Bazley's bounds for two electrons on a 4-sphere

Two electrons on the surface of a 4-sphere in ℝ⁵ have H = −½(∇₁² + ∇₂²) + V, with V = 8/r along the chord r, for unit radius. For a radius of 8 bohr the energy is E/64 hartree. E is the lowest level of symmetry ¹D°, whose states are functions of r times (x₁y₂ − x₂y₁)(z₁ − z₂) + (x₁z₂ − x₂z₁)(y₁ − y₂).

Bounds are rounded outwards (lower ones down, upper ones up). Gaps come from the printed numbers.

Write the state as f(r) times the free state with orbital momenta 1 and 2. On f, H = 7 + K + V, and means ⟨…⟩ have the weight r⁷(4 − r²)² on [0, 2]. Here Krᵏ = ¼k(k + 12) rᵏ − k(k + 6) rᵏ⁻², so Kr² = −16 + 7r² and Kr⁴ = −40r² + 16r⁴. ⟨Krᵏ⟩ = 0 and ⟨r⟩ = 640/429 give ⟨r⁻¹⟩ = 160/231, ⟨r²⟩ = 16/7, ⟨r³⟩ = 512/143, ⟨r⁴⟩ = 40/7, ⟨r⁵⟩ = 2048/221, ⟨r⁶⟩ = 320/21, ⟨r⁷⟩ = 8192/323, ⟨r⁸⟩ = 128/3 and ⟨r⁹⟩ = 163840/2261.

K has eigenfunctions f₀ = 1, f₁ = 1 − (7/16)r² and f₂ = 1 − r² + (9/40)r⁴, at 0, 7 and 16, and ⟨f₁²⟩ = ⟨1 − (7/8)r² + (49/256)r⁴⟩ = 1 − 2 + 35/32 = 3/32 and ⟨f₂²⟩ = ⟨1 − 2r² + (29/20)r⁴ − (9/20)r⁶ + (81/1600)r⁸⟩ = 1 − 32/7 + 58/7 − 48/7 + 54/25 = 3/175. If P projects on the first n, Schwarz's inequality gives Bazley's V ≥ P(PV⁻¹P)⁻¹P. K plus this smaller operator is an n × n matrix with all other levels untouched, so its levels are lower bounds. V⁻¹ = r/8 needs
⟨f₀|r|f₀⟩ = ⟨r⟩ = 640/429
⟨f₀|r|f₁⟩ = ⟨r − (7/16)r³⟩ = 640/429 − 224/143 = −32/429
⟨f₁|r|f₁⟩ = ⟨r − (7/8)r³ + (49/256)r⁵⟩ = 640/429 − 448/143 + 392/221 = 88/663
⟨f₀|r|f₂⟩ = ⟨r − r³ + (9/40)r⁵⟩ = 640/429 − 512/143 + 2304/1105 = −128/36465
⟨f₁|r|f₂⟩ = ⟨r − (23/16)r³ + (53/80)r⁵ − (63/640)r⁷⟩ = 640/429 − 736/143 + 6784/1105 − 4032/1615 = −1696/138567
⟨f₂|r|f₂⟩ = ⟨r − 2r³ + (29/20)r⁵ − (9/20)r⁷ + (81/1600)r⁹⟩ = 640/429 − 1024/143 + 14848/1105 − 18432/1615 + 41472/11305 = 6016/255255.
Normalized, V⁻¹ ≈ [[0.1865, −0.03045, −0.003351], [−0.03045, 0.1770, −0.03816], [−0.003351, −0.03816, 0.1719]], which is inverted before rounding.
n = 1 gives the level 8/(640/429) ≈ 5.363 < 7, so E − 7 ≥ 5.362.
For n = 2, inverting and adding K gives [[5.51754, 0.94941], [0.94941, 12.81393]], with lowest eigenvalue 9.165735 − √(3.648195² + 0.94941²) ≈ 5.396 < 16, so E − 7 ≥ 5.396.
For n = 3, inverting and adding K gives [[5.536, 1.025, 0.336], [1.025, 13.125, 1.380], [0.336, 1.380, 22.132]], with lowest eigenvalue 5.399 < 27, so E − 7 ≥ 5.398.

From above, ⟨1/r − (7/16)r⟩ = 160/231 − 280/429 = 40/1001 and ⟨1/r − (7/8)r + (49/256)r³⟩ = 160/231 − 560/429 + 98/143 = 218/3003 give the Ritz matrix [[5.541, 1.044], [1.044, 13.195]], with lowest eigenvalue 9.368 − √(3.827² + 1.044²) ≈ 5.401. Here are the bounds on E − 7, with gaps relative to V's shift of this level, about 5.40.
n | lower | upper | gap
1 | 5.362 | 5.542 | 3.3%
2 | 5.3960 | 5.4013 | 0.098%
4 | 5.39898 | 5.39922 | 0.0044%
8 | 5.3991568 | 5.3991633 | 0.00012%
16 | 5.39916238 | 5.39916250 | 2.2×10⁻⁶%
32 | 5.3991624904 | 5.3991624919 | 2.8×10⁻⁸%
Even functions miss the cusp f′(0)/f(0) = 8/7. Altogether 12.3991624904 ≤ E ≤ 12.3991624919.